Raising a lower bound with T1 and T2 operators, a few at a time: 5 electrons in 6 orbitals of the radical B=[C]C, with one electron added

The radical C₂H₄B (SMILES B=[C]C, with its heavy atoms numbered from the left). Its heavy atoms lie along y. Bond lengths in Å: B–C2 1.35. We keep 5 electrons in 6 localized ROHF/6-31G orbitals of the doublet, and freeze the other 16. Filled in the mean field: 1 = σ(B–C2), 2 = πx(B–C2). Half filled: 3 = πz(B–C2). Empty: 4 = πx*(B–C2), 5 = πz*(B–C2), 6 = σ*(B–C2).

Let a_p and b_p remove an up and a down electron from orbital p, and E_pq = a_p†a_q + b_p†b_q. Then H = Σ h_pq E_pq + ½ Σ (pq|rs) (E_pq E_rs − δ_qr E_ps) is defined by these rounded integrals, with h_pq = h_qp and (pq|rs) = (qp|rs) = (rs|pq). Any others are set to zero. That can drop small repulsion integrals, apart from their mean field, which we add to h. With that and the rounding, this H is only a model of the active space. Energies are in millihartree.
h11 = −2884, h22 = −2095, h33 = −2079, h44 = −1745, h55 = −1724, h66 = −1545, h16 = 214, h24 = 202, h35 = 164
(11|11) = 691, (11|22) = 493, (11|33) = 492, (11|44) = 470, (11|55) = 463, (11|66) = 635, (22|22) = 444, (22|33) = 406, (22|44) = 427, (22|55) = 389, (22|66) = 476, (33|33) = 444, (33|44) = 392, (33|55) = 415, (33|66) = 474, (44|44) = 447, (44|55) = 409, (44|66) = 478, (55|55) = 445, (55|66) = 473, (66|66) = 627
(12|12) = 72, (13|13) = 73, (14|14) = 26, (15|15) = 25, (16|16) = 125, (23|23) = 19, (24|24) = 119, (25|25) = 12, (26|26) = 29, (34|34) = 12, (35|35) = 112, (36|36) = 29, (45|45) = 18, (46|46) = 43, (56|56) = 43
(11|16) = −70, (11|24) = −50, (11|35) = −43, (22|16) = −48, (22|24) = −57, (22|35) = −44, (33|16) = −55, (33|24) = −56, (33|35) = −60, (44|16) = −20, (44|24) = −15, (44|35) = −12, (55|16) = −9, (55|24) = −4, (55|35) = 3, (66|16) = −59, (66|24) = −36, (66|35) = −30
(12|14) = −9, (12|26) = −4, (12|46) = 50, (13|15) = −6, (13|36) = −7, (13|56) = 50, (14|26) = 26, (15|36) = 26, (15|56) = 3, (16|24) = 92, (16|35) = 89, (23|25) = −3, (23|34) = −5, (23|45) = 15, (24|35) = 92, (25|34) = 12, (25|45) = 2, (26|46) = 2

Here we add one electron, and keep the same orbitals and geometry.

E₀ is the lowest energy of this finite-basis H for 6 electrons with total spin 0. ⟨H⟩ is linear in the moments γ_pq = ⟨E_pq⟩ and Γ(pq|rs) = ⟨E_pq E_rs⟩ − δ_qr γ_ps, the spin-free one- and two-electron reduced density matrices (RDMs). As H is real, we can take the state to be real, with γ_pq = γ_qp and Γ(pq|rs) = Γ(rs|pq) = Γ(qp|sr). Minimizing ⟨H⟩ over all values of the moments that meet a chosen set of necessary conditions is a semidefinite program, and gives a lower bound (the variational 2-RDM method, or bootstrap).

Our operators are the excitations E_pq, the triplet excitations M_pq = √6 b_p†a_q, the singlet pairs S_pq = b_q a_p + b_p a_q, the triplet pairs T_pq = √6 a_q a_p, the hole pairs S† and T†, and c_p = √2 a_p and c†. The square roots only clear fractions. Averaging a state over all directions of its spin leaves γ and Γ unchanged, so we always do so, for trial states too. Then γ and Γ determine the averages of our operators' products, through ⟨a_p†a_q⟩ = γ_pq/2, ⟨a_p†b_r†b_s a_q⟩ = [2Γ(pq|rs) + Γ(ps|rq)]/6 and ⟨a_p†a_r†a_s a_q⟩ = [Γ(pq|rs) − Γ(ps|rq)]/6, and the same with a and b exchanged.

The N-representability conditions that we impose are:
- Sum rules, two for the number of electrons and one for the total spin: Σ γ_pp = 6, Σ_r Γ(pq|rr) = 5γ_pq and Σ_r Γ(pr|rq) = −γ_pq.
- The square O†O has ⟨O†O⟩ ≥ 0 for every real combination O of the operators in a chosen basis, so that their moment matrix ⟨A†B⟩ is positive semidefinite. It has a block for each type of operator, and the constant 1 counts as type E. Complete blocks give the P (S, T), Q (S†, T†) and G (E, M) conditions.

For a cubic operator O, the three-body terms cancel in the anticommutator {O†, O} = O†O + OO†, which we take as its square. So ⟨{O†, O}⟩ ≥ 0 is one more condition on the same moments (Erdahl). Cubic operators in the basis get blocks of their own, with entries ⟨{A†, B}⟩. The blocks Ec and Ma hold the products E_pq c_r (spin 1/2) and M_pq a_r (spin 3/2), and if complete they give the T2 condition. Sc and Ta hold S_pq c_r (spin 1/2) and T_pq a_r (spin 3/2), and give T1. Not all are independent, as S_pq c_r + S_qr c_p + S_rp c_q = 0.

This H is small enough to diagonalize, so we do that first. To make a trial state, we take the main kets of the exact lowest state, and optimize and round their amplitudes. This trial state, which we don't normalize, gives an upper bound. In its kets, pq creates the singlet pair a_p†b_q† + a_q†b_p†, and pp creates a_p†b_p†.
ψ = 1000|11 22 33⟩ − 131|11 33 44⟩ − 127|11 22 55⟩ + 111|11 22 35⟩ + 61|11 24 33⟩ − 45|11 24 35⟩ − 43|22 33 66⟩ + 36|11 44 55⟩ + 35|11 23 45⟩ + 23|12 33 46⟩ + 23|13 22 56⟩ − 18|16 24 33⟩ + 17|16 22 33⟩ − 16|11 22 44⟩ − 16|11 33 55⟩ − 16|16 22 35⟩ − 15|11 35 44⟩ − 14|22 33 44⟩ − 13|11 24 55⟩ − 13|22 33 55⟩ − 12|11 22 66⟩ − 12|11 33 66⟩ + 9|22 55 66⟩ + 9|33 44 66⟩ + 7|16 24 55⟩ + 7|16 35 44⟩ − 5|16 22 55⟩ − 5|22 35 66⟩ − 4|12 46 55⟩ − 4|13 44 56⟩ − 4|16 24 35⟩ − 4|16 33 44⟩ + 4|24 35 66⟩ − 4|44 55 66⟩ − 3|24 33 66⟩ + 2|12 35 46⟩ − 2|23 45 66⟩
Its energy is U ≈ −7403.537, and its correlation energy, counted from the determinant of its most occupied natural orbitals, is 87. The orbitals hold 1.99, 1.93, 1.92, 0.07, 0.08 and 0.01 electrons. By the gap we mean U minus the lower bound, and by a gain or loss a rise or fall of the lower bound. We also use E₀ to judge our progress and decide when to stop.

We start with every linear and quadratic operator in the basis. The bound is then −7407.41.

At each step we look for single operators or small groups that would rule out the current minimizer, and shortlist them, mainly by cheap estimates that use ψ. We try each candidate by solving again, and keep the one that raises the bound most per operator. Those that we show or work through are picked afterwards: the winner, and a sample that favours large gains and violations. Choices are made before rounding, and ties or very near ties are broken arbitrarily. Gains, losses and computed bounds follow from the rounded gaps, so a very small gain or loss shows as zero. Moments, matrix entries, weights and other diagnostics are each rounded from unrounded values, so they can disagree in the last digits, or show as zero when small. Numbers are computed in floating point unless they are called proved. Proved bounds are rounded outwards, and the windows between them come from the printed numbers, as do percentages. By the minimizer we mean the optimal moments, taken near their analytic centre if they aren't unique.

The dual solution is a certificate: it writes ⟨H⟩ as the bound plus nonnegative terms, such as weighted squares. A term's slack is its value in ψ, so the slacks add up to the gap and show where the bound, or ψ, falls short. In a tight certificate, an operator's square can therefore have a large weight only if the operator nearly annihilates ψ. A certificate's split into squares isn't unique, so squares that we quote in different places can come from different splits.

Step 1. The gap is 3.87. We try 27 candidates, and show 6.
Terms with most slack, taking at most one from each block: the square of E24 + 0.96 E35 + 0.81 E16 + 0.31 E42 + … with weight 136 has 0.9; the square of T16 + 0.48 T24 + 0.46 T35 with weight 94 has 0.39.
Gains from some candidates: M51a6 and M52a4 → 0.04; S16c5 and S55c3 → 0.01; S44c2 → 0.00; S66c1 → 0.01; T13a6 and T23a4 → 0.13; T15a6 and T24a5 → 0.13.
A larger group can help where its members can't. So when progress is slow, we may also add many of a block's operators at once, and repeatedly drop those that the certificate needs least. Of the groups along the way that are small enough for one step (never over 14) and keep over 15% of the gain that the pruning starts with, we take the one that gains most per operator. Blocks that are hardly violated or lack fewer than four operators are left out. A dash means that the operators added gain too little to be worth pruning, or that pruning left no such group. In blocks Ec, Ma and Sc the pruning starts from only 64 of the missing operators.
block | lowest eigenvalue if complete | missing operators | gain from all | group left by pruning | its gain | per operator
Ec | −0.014 | 216 | 3.17 | – | – | –
Ma | −0.015 | 90 | 1.34 | M12a6, M21a6, M32a5, M34a5, M41a6, M42a4, M42a5, M43a4, M43a5, M51a6, M52a4, M54a5, M63a6, M64a6 | 0.86 | 0.061
Sc | −0.017 | 90 | 1.41 | S15c6, S25c4, S34c5, S35c4, S35c6, S36c5, S44c1, S44c5, S55c2, S55c3, S55c4, S56c1, S66c1, S66c3 | 0.41 | 0.029
Ta | −0.0035 | 20 | 0.34 | T12a6, T13a6, T23a4, T23a5 | 0.34 | 0.085
We keep T12a6, T13a6, T23a4 and T23a5.

Step 2. The gap is 3.53. We try 38 candidates, and show 5.
Slack in each block or other part of the certificate, leaving out any that rounds to zero: E 2.82, M 0.20, S 0.03, S† 0.09, T 0.27, Ta 0.12.
Gains from some candidates: E41c6 → 0.01; M11a2, M42a4 and M52a5 → 0.01; S22c4, S33c4 and S34c5 → 0.00; S24c5, S44c3 and S55c3 → 0.13; S66c1 → 0.09.
We again add many operators at once and prune them. In blocks Ec, Ma and Sc the pruning starts from only 64 of the missing operators.
block | lowest eigenvalue if complete | missing operators | gain from all | group left by pruning | its gain | per operator
Ec | −0.019 | 216 | 2.83 | E11c5, E15c1, E22c5, E23c2, E23c4, E24c3, E24c5, E25c2, E33c5, E35c3, E45c2, E55c3 | 0.22 | 0.018
Ma | −0.029 | 90 | 1.04 | M11a2, M32a3, M41a6, M42a4, M43a5, M52a3 | 0.35 | 0.058
Sc | −0.028 | 90 | 1.07 | S11c6, S12c4, S13c5, S14c2, S14c6, S15c3, S22c6, S33c6, S34c5, S44c2, S44c6, S55c4, S55c6 | 0.63 | 0.048
We keep S66c1, which takes three electrons from σ(B–C2) and σ*(B–C2).

Step 3. The gap is 3.44. We try 48 candidates, and show 7.
Gains from some candidates: E34c2 and E54c2 → 0.00; M11a3, M22a3 and M42a5 → 0.02; S15c3 → 0.01; S22c1 → 0.04; S33c1 → 0.04; S34c2, S45c2 and S55c3 → 0.02; S44c2 and S45c3 → 0.00.
We again add many operators at once and prune them. In blocks Ec, Ma and Sc the pruning starts from only 64 of the missing operators.
block | lowest eigenvalue if complete | missing operators | gain from all | group left by pruning | its gain | per operator
Ec | −0.019 | 216 | 2.74 | – | – | –
Ma | −0.025 | 90 | 0.95 | M11a2, M13a6, M23a4, M24a5, M32a3, M41a6, M42a4, M43a5, M44a5, M52a3, M53a4, M61a4, M65a6 | 0.49 | 0.038
Sc | −0.023 | 89 | 0.98 | S11c6, S12c4, S13c5, S15c6, S22c6, S25c4, S33c6, S35c4, S44c5, S44c6, S55c2, S55c3, S55c4, S55c6 | 0.15 | 0.011
We keep S22c1, which takes three electrons from σ(B–C2) and πx(B–C2).

If a square averages to −v at the minimizer, forcing it up to zero should raise the bound by about kv²/2, where k is its stiffness. A new operator often gains more than that, since it allows other squares too. One extra solve gives the stiffness of every square: 1/k = gᵀ(∇²Φ)⁻¹g, where g is the gradient of that average with respect to the independent moments, and Φ = −μ Σ log det is the interior-point solver's barrier, summed over the blocks and scalar inequalities, at the central path's point with μ = gap/200.

Step 4. The gap is 3.40. We try 46 candidates, and show 10.
(a) The minimizer has γ55 = 0.086 (0.079 in ψ). For A = S55c3, B = S34c2 and C = S45c2,
⟨{A†, A}⟩ = 8 − 4γ33 − 8γ55 + 4Γ(33|55) + 4Γ(55|55) = −0.001
⟨{A†, B}⟩ = −2Γ(25|45) = −0.002, ⟨{B†, B}⟩ = 4 − 2γ22 − 2γ33 − 2γ44 + Γ(22|33) + Γ(22|44) + 2Γ(33|44) + 2Γ(34|43) = 0.007
⟨{A†, C}⟩ = 2Γ(23|45) = −0.016, ⟨{B†, C}⟩ = −2γ35 + Γ(22|35) + 2Γ(34|45) + 2Γ(35|44) = −0.024, ⟨{C†, C}⟩ = 4 − 2γ22 − 2γ44 − 2γ55 + Γ(22|44) + Γ(22|55) + 2Γ(44|55) + 2Γ(45|54) = 0.06
So O = A + 0.8B + 0.5C has ⟨{O†, O}⟩ = −0.020, against 0.012 in ψ.
Adding S34c2, S45c2 and S55c3 would give the enlarged matrix the lowest eigenvalue −0.010, whose eigenvector's square has stiffness 390, which suggests a gain of 0.02. They gain 0.02, and separately they gain 0.00, 0.00 and 0.00.
(b) The minimizer has Γ(23|32) = −1.839 (−1.852 in ψ; coefficient 19 in ⟨H⟩, counting every term with this moment). For A = M22a3, B = M11a3 and C = M42a5,
⟨{A†, A}⟩ = 3γ22 − 3Γ(22|22) − Γ(22|33) − 2Γ(23|32) = 0.052
⟨{A†, B}⟩ = −Γ(11|22) − 2Γ(12|21) = −0.0123, ⟨{B†, B}⟩ = 3γ11 − 3Γ(11|11) − Γ(11|33) − 2Γ(13|31) = 0.012
⟨{A†, C}⟩ = −Γ(23|54) − 2Γ(24|53) = −0.123, ⟨{B†, C}⟩ = 0, ⟨{C†, C}⟩ = 3γ44 − 2Γ(22|44) + Γ(22|55) − Γ(24|42) − Γ(25|52) − 2Γ(44|55) − Γ(45|54) = 0.308
So O = A + 0.7B + 0.4C has ⟨{O†, O}⟩ = −0.0085, against 0.0082 in ψ.
Adding M11a3, M22a3 and M42a5 would give eigenvalue −0.0053 and stiffness 1900, so we expect 0.03. They gain 0.02, though none of them helps alone.
Gains from other candidates: E32c4, E34c2 and E54c2 → 0.01; M22a4, M32a5 and M64a6 → 0.00; S15c3 → 0.02; S24c5, S34c2 and S55c3 → 0.01; S24c5 and S55c3 → 0.01; S33c1 → 0.05; S36c1 → 0.00; S44c1 → 0.00.
We keep S33c1, which takes three electrons from σ(B–C2) and πz(B–C2).

Step 5. The gap is 3.35. We try 42 candidates, and show 7.
Gains from some candidates: E32c4, E34c2, E45c4 and E52c4 → 0.02; M22a4, M34a5, M54a5 and M64a6 → 0.04; M33a5, M43a4, M44a5 and M65a6 → 0.04; S34c2, S44c3, S45c2 and S55c3 → 0.06; S34c2, S45c2 and S55c3 → 0.02; S36c1 → 0.00; S55c1 → 0.01.
We again add many operators at once and prune them. In blocks Ec, Ma and Sc the pruning starts from only 64 of the missing operators.
block | lowest eigenvalue if complete | missing operators | gain from all | group left by pruning | its gain | per operator
Ec | −0.019 | 216 | 2.65 | E11c5, E15c1, E22c3, E22c5, E23c2, E24c3, E24c5, E25c2, E33c5, E35c3, E43c4, E45c2, E45c4, E55c3 | 0.09 | 0.006
Ma | −0.024 | 90 | 0.87 | M11a2, M11a3, M22a3, M32a3, M32a5, M41a6, M42a3, M42a5, M43a5, M51a6, M52a3, M52a4, M53a4, M61a5 | 0.43 | 0.031
Sc | −0.021 | 87 | 0.89 | S11c2, S16c4, S34c5, S44c2, S55c4, S66c2 | 0.13 | 0.022
We keep M11a2, M11a3, M22a3, M32a3, M32a5, M41a6, M42a3, M42a5, M43a5, M51a6, M52a3, M52a4, M53a4 and M61a5.

Step 6. The gap is 2.921. We try 30 candidates, and show 7.
The minimizer has Γ(22|55) = 0.141 (0.132 in ψ) and Γ(11|55) = 0.160 (0.152 in ψ). For A = M51a6, B = M52a4 and C = M53a5,
⟨{A†, A}⟩ = 3γ55 − 2Γ(11|55) + Γ(11|66) − Γ(15|51) − Γ(16|61) − 2Γ(55|66) − Γ(56|65) = 0.0043
⟨{A†, B}⟩ = Γ(12|64) − Γ(14|62) = −0.0040, ⟨{B†, B}⟩ = 3γ55 + Γ(22|44) − 2Γ(22|55) − Γ(24|42) − Γ(25|52) − 2Γ(44|55) − Γ(45|54) = 0.0068
⟨{A†, C}⟩ = Γ(13|65) − Γ(15|63) = −0.0041, ⟨{B†, C}⟩ = Γ(23|45) − Γ(25|43) = −0.0079, ⟨{C†, C}⟩ = 3γ55 − Γ(33|55) − 2Γ(35|53) − 3Γ(55|55) = 0.021
So O = A + B + 0.5C has ⟨{O†, O}⟩ = −0.0037, against 0.0015 in ψ.
Adding M53a5 would give eigenvalue −0.0021 and stiffness 60000, so we expect 0.13. It gains 0.185.
Other candidates:
add | lowest eigenvector of the enlarged matrix | eigenvalue −v | eigenvector's square in ψ | k | kv²/2 | gain
M22a5 | 0.7 M22a3 + 0.6 M11a3 + 0.3 M42a5 + 0.09 M22a5 + … | −0.00053 | 0.0023 | 46000 | 0.006 | 0.017
M33a5, M43a4, M63a6 | 0.5 M43a4 − 0.5 M51a6 + 0.4 M42a5 + 0.3 M63a6 + … | −0.0031 | 0.0022 | 6700 | 0.032 | 0.209
M42a4 | 0.6 M43a5 + 0.6 M41a6 + 0.5 M42a4 − 0.06 M32a3 + … | −0.0018 | 0.00072 | 43000 | 0.070 | 0.119
M44a5 | 0.7 M22a3 + 0.6 M11a3 − 0.3 M51a6 − 0.08 M44a5 + … | −0.00023 | 0.0022 | 120000 | 0.003 | 0.010
M63a6 | 0.8 M51a6 + 0.6 M52a4 − 0.2 M63a6 − 0.1 M11a3 + … | −0.00065 | 0.0015 | 58000 | 0.012 | 0.030
S46c2 | S66c1 + 0.1 S46c2 + … | −0.00050 | 0.0025 | 13000 | 0.002 | 0.013
We keep M53a5, which takes two electrons from πz(B–C2) and πz*(B–C2) and puts one into πz*(B–C2).

With 22 operators added, the bound is −7406.273 and the gap is 2.736. We stop here, after trying two more steps and undoing them, because they gain little per operator. The first one's best candidate, M61a4, would gain only 0.033. Adding many operators at once and pruning them gives no better small group.

To judge what completing one block would gain, we can add up kv²/2 over the negative eigenvectors that it would have at the last minimizer:
block | lowest eigenvalue | Σ kv²/2 | gain
Ec | −0.0093 | 2.1 | 2.039
Ma | −0.0039 | 0.082 | 0.252
Sc | −0.0038 | 0.26 | 0.370
Ta | −0.000036 | <0.001 | 0.001
Completing every cubic block would leave a gap of 0.697.

Call an orbital full if it holds over 1.5 electrons in ψ, empty if under 0.5, and otherwise half-full. This is what the bound loses when a whole class of operators is taken out of the basis, leaving aside the constant and any linear operators:
block | takes electrons from | puts them into | operators | loss
Ma | full, full | full | 4 | 0.48
Ma | empty, full | full | 1 | 0.057
Ma | empty, full | empty | 8 | 0.61
Ma | full, full | empty | 2 | 0.30
Sc | full, full, full | – | 2 | 0.013
Sc | empty, empty, full | – | 1 | 0.013
Ta | empty, full, full | – | 4 | 0.089

The sum-of-squares certificate for the conditions that we chose, rounded to rational numbers and verified in exact arithmetic, proves E₀ ≥ −7406.273. These are some of its main squares:
weight | operator | slack
427 | E16 + 0.28 E35 + 0.26 E24 + 0.13 E42 + … | 0.26
98 | E24 + 0.93 E35 + 0.26 E42 + 0.37 + … | 0.66
85 | M16 + 0.32 M35 + 0.29 M24 − 0.08 M53 + … | 0.05
65 | M51a6 + 0.73 M52a4 + 0.68 M53a5 − 0.36 M11a3 + … | 0.10
36 | M41a6 + 0.88 M32a3 − 0.76 M11a2 + 0.54 M43a5 + … | 0.21
30 | M11a3 + 0.94 M22a3 + 0.32 M42a5 + 0.28 M53a5 + … | 0.16
To see why M35 and M53 go together, note that M35|11 22 55⟩ = −M53|11 22 33⟩. These kets have amplitudes −127 and 1000 in ψ, so they cancel in M35 − 0.13 M53. Its square averages to 0.013 in ψ, against 0.11 for M35 alone.
Since M51a6 takes an electron from the nearly empty σ*(B–C2), and its adjoint puts an electron into the nearly full σ(B–C2), both nearly annihilate ψ, and its square averages to only 0.0055 there.
Since M41a6 takes an electron from the nearly empty σ*(B–C2), and its adjoint puts an electron into the nearly full σ(B–C2), both nearly annihilate ψ, and its square averages to only 0.0056 there.

With the trial state, we have proved −7406.273 ≤ E₀ ≤ −7403.537, a window of 2.736, or 3.1% of ψ's correlation energy. Our earlier diagonalization gave E₀ ≈ −7403.622, so the lower bound is off by 2.651 and the upper by 0.085.